A parabolic quantum dot with Rashba coupling in a magnetic field

An electron in the continuum plane has H = ½π² + 4.5r² + 0.25(σ_xπ_y − σ_yπ_x), with π = p + 1.25(−y, x) for a field B = 2.5, Pauli matrices σ and ħ = m = e = 1. Enclose E, the second level with J = L_z + σ_z/2 = −1/2.

Bounds, including intermediate ones, are rounded outwards (lower ones down, upper ones up). Relative gaps and percentages come from the printed numbers.

The Fock–Darwin frequencies are Ω = √(9 + 1.5625) = 3.25 and Ω ± B/2 = 4.5 and 2. With n₊ and n₋ circular quanta, L_z = n₊ − n₋ and the energy is 3.25 + 4.5n₊ + 2n₋. The coupling raises n₊ while turning ↑ to ↓, with the squared element (0.25·4.5)²(n₊ + 1)/3.25 = (81/208)(n₊ + 1), and raises n₋ while turning ↓ to ↑, with (1/13)(n₋ + 1). The sector is a chain with energies aᵢ and bonds bᵢ from i to i + 1:
i | n₊, n₋, spin | aᵢ | bᵢ²
0 | 0, 0, ↓ | 3.25 | 1/13
1 | 0, 1, ↑ | 5.25 | 81/208
2 | 1, 1, ↓ | 9.75 | 2/13
3 | 1, 2, ↑ | 11.75 | 81/104
4 | 2, 2, ↓ | 16.25 | 3/13
5 | 2, 3, ↑ | 18.25 | 243/208
6 | 3, 3, ↓ | 22.75 | 4/13

Cutting the chain gives upper bounds. For lower bounds, Cauchy–Schwarz trades each bond b of the tail for shifts −w and −b²/w of its two sites. If the tail then stays above ε, there are at most as many levels below ε as negative pivots dᵢ = aᵢ − ε − bᵢ²/dᵢ₊₁.

Keep 3 sites, with w alternating between 0.024 and 0.071 from b₂ on. Site 3 becomes 11.75 − 0.071 − (2/13)/0.024 ≥ 5.26874, and site 4 becomes 16.25 − 0.024 − (81/104)/0.071 ≥ 5.25633. Every two sites these rise by 3.3 and 1.0. At ε = 5.20327:
  d₂ = 4.54673 − 0.024 ≈ 4.52273
  d₁ = 0.04673 − (81/208)/4.52273 ≈ −0.03937354
  d₀ = −1.95327 + (1/13)/0.03937354 ≈ 0.00040
With one negative pivot, E ≥ 5.20327. The plain cut at ε = 5.20372 has
  d₂ = 4.54628
  d₁ = 0.04628 − (81/208)/4.54628 ≈ −0.0393775
  d₀ = −1.95372 + (1/13)/0.0393775 ≈ −0.00024
With two negative pivots, E ≤ 5.20372.

Keep 5 sites, with w alternating between 0.018 and 0.067 from b₄ on. Site 5 becomes 18.25 − 0.067 − (3/13)/0.018 ≥ 5.3624871794, and site 6 becomes 22.75 − 0.018 − (243/208)/0.067 ≥ 5.2951458094. Every two sites these rise by 2.2 and 0.69. At ε = 5.2032823112:
  d₄ = 11.0467176888 − 0.018 ≈ 11.028718
  d₃ = 6.5467176888 − (81/104)/11.028718 ≈ 6.47609786
  d₂ = 4.5467176888 − (2/13)/6.47609786 ≈ 4.52296169296
  d₁ = 0.0467176888 − (81/208)/4.52296169296 ≈ −0.039381443441
  d₀ = −1.9532823112 + (1/13)/0.039381443441 ≈ 0.0000000015
With one negative pivot, E ≥ 5.2032823112. The plain cut at ε = 5.2032823190 has
  d₄ = 11.046717681
  d₃ = 6.546717681 − (81/104)/11.0467177 ≈ 6.476212923
  d₂ = 4.546717681 − (2/13)/6.476212923 ≈ 4.52296210723
  d₁ = 0.046717681 − (81/208)/4.52296210723 ≈ −0.039381443355
  d₀ = −1.953282319 + (1/13)/0.039381443355 ≈ −0.0000000020
With two negative pivots, E ≤ 5.2032823190.

In exact arithmetic, with gaps relative to the oscillator energy 3.25:
sites | first w | lower | upper | relative gap | seconds
2 | 0.087 | 5.202 | 5.288 | 0.026 | 0.04
3 | 0.024 | 5.20327 | 5.20372 | 1.4e-4 | 0.04
4 | 0.071 | 5.2032822 | 5.2032871 | 1.5e-6 | 0.04
5 | 0.018 | 5.2032823112 | 5.2032823190 | 2.4e-9 | 0.04

The eigenstate's weights on sites 0 to 4 are about 0.0194, 0.9622, 0.0183, 6.7e-5 and 4.3e-7 (uncertified). They give ⟨σ_z⟩ ≈ 0.925. Second-order perturbation theory from site 1 gives 5.25 + (1/13)/2 − (81/208)/4.5 ≈ 5.20192, which is below the best lower bound by 0.042% of 3.25.

The lowest level at six values of J:
J | without the coupling | lower | upper
3/2 | 7.75 | 7.58270 | 7.58271
1/2 | 3.25 | 3.16484 | 3.16485
−1/2 | 3.25 | 3.21113 | 3.21114
−3/2 | 5.25 | 5.17371 | 5.17372
−5/2 | 7.25 | 7.13760 | 7.13761
−7/2 | 9.25 | 9.10266 | 9.10267
Of these, J = 1/2 is the lowest. Any other J has n₊ ≥ 2 or n₋ ≥ 4, so its quanta carry at least 8. Completing squares with a share 0.1 of that energy absorbs the coupling, and leaves at least 3.25 + 0.9·8 + min(−(9/104)/0.1, −(1/26)/0.1) ≥ 9.584, so J = 1/2 is the ground state.